Temple and Schur bounds for Mn₃Cr₂ as a triangular bipyramid

Sites 1, 2, 3 are Mn²⁺ (s = 5/2); sites 4, 5 are Cr³⁺ (s = 3/2). H = Σ J Sᵢ·Sⱼ over 9 bonds (model values, cm⁻¹):
J = 9 on 3–5
J = 8 on 1–4, 1–5, 2–4, 2–5, 3–4
J = 1 on 1–2, 1–3, 2–3
Bound E(S), the lowest energy of total spin S, and find the ground state's spin.

Bounds are rounded outwards (lower ones down, upper ones up), and the squared elements w and the terms of Schur's sum are rounded up. Errors and differences come from the printed numbers.

With S(…) summing spins, H is H₀ = S₁·S₃ + S(1,3)·S₂ + 8 S(1,2,3)·S(4,5) plus V = S₃·S₅. If S(1,3), S(1,2,3) and S(4,5) have spins a, b and c, H₀ has Kambe's levels ε = −3.5 b(b+1) − 4 c(c+1) + 4 S(S+1) − 13.125. Also S₃·S₅ ≥ −(3/2)×(5/2 + 1) = −5.25.

By Weyl, a sector's nth level is at least its nth ε − 5.25; ρ is this bound for n = 2. Its first Kambe state has ⟨H⟩ = η ≥ E, where each bond of V adds J × projection factors × the dot product of the groups it joins. V's squared elements w to other states follow from 6j symbols, and only nonzero ones are listed. Temple gives E ≥ η − Σw/(ρ − η) if η < ρ. The Schur complement gives E ≥ L if L < ρ and Σ w/(ε − 5.25 − L) ≤ η − L.

S = 9/2, 61 multiplets: (a, b, c) = (5, 15/2, 3) at ε = −185.25, (4, 13/2, 3) at −132.75, (5, 13/2, 3) at −132.75, (4, 13/2, 2) at −108.75, …
  η = −185.25 + 1×(1/3)×(1/2)×(−51/2) = −189.5, and ρ = −138.
  To (4, 13/2, 3) at −132.75: w < 0.6429
  To (5, 13/2, 3) at −132.75: w < 0.2143
  To (4, 13/2, 2) at −108.75: w < 1.072
  To (5, 13/2, 2) at −108.75: w < 0.3572
  Temple: E ≥ −189.5 − 2.2864/51.5 ≥ −189.5444.
  Schur: L = −189.5356 works, as 0.6429/51.5356 + 0.2143/51.5356 + 1.072/75.5356 + 0.3572/75.5356 ≤ 0.01248 + 0.00416 + 0.0142 + 0.00473 = 0.03557 ≤ 0.0356.

S = 7/2, 68 multiplets: (a, b, c) = (4, 13/2, 3) at ε = −168.75, (5, 13/2, 3) at −168.75, (3, 11/2, 3) at −123.25, (4, 11/2, 3) at −123.25, …
  η = −168.75 + 1×(4/13)×(1/2)×(−45/2) = −8955/52, between −172.21154 and −172.21153. The lowest ε is degenerate, so Weyl's E ≥ −174 stands.

Diagonalization certifies −189.533567 ≤ E(9/2) ≤ −189.533566. Errors from that upper end, relative to η − E ≈ −189.5 + 189.533566 = 0.033566, with Schur and Ritz keeping the lowest Kambe states exactly:
  Weyl: ≥ −190.5 (2879%)
  Temple: ≥ −189.5444 (32%)
  1 state: ≥ −189.5356 (6.1%), ≤ −189.5 (100%)
  3 states: ≥ −189.53430 (2.2%), ≤ −189.5158 (53%)
  5 states: ≥ −189.533568 (<0.01%), ≤ −189.533541 (0.074%)
Second-order perturbation theory, −189.5 − 0.6429/52.5 − 0.2143/52.5 − 1.072/76.5 − 0.3572/76.5 ≈ −189.5350, is too low by 4.3% of η − E.

For other spins Weyl gives E(5/2) ≥ −156.5 from (3, 11/2, 3), E(11/2) ≥ −146.5 from (5, 15/2, 3), E(3/2) ≥ −138 from (2, 9/2, 3), and no less for the rest. So S = 9/2 is lowest, by between −174 + 189.533566 = 15.533566 and −172.21153 + 189.533567 = 17.322037 cm⁻¹.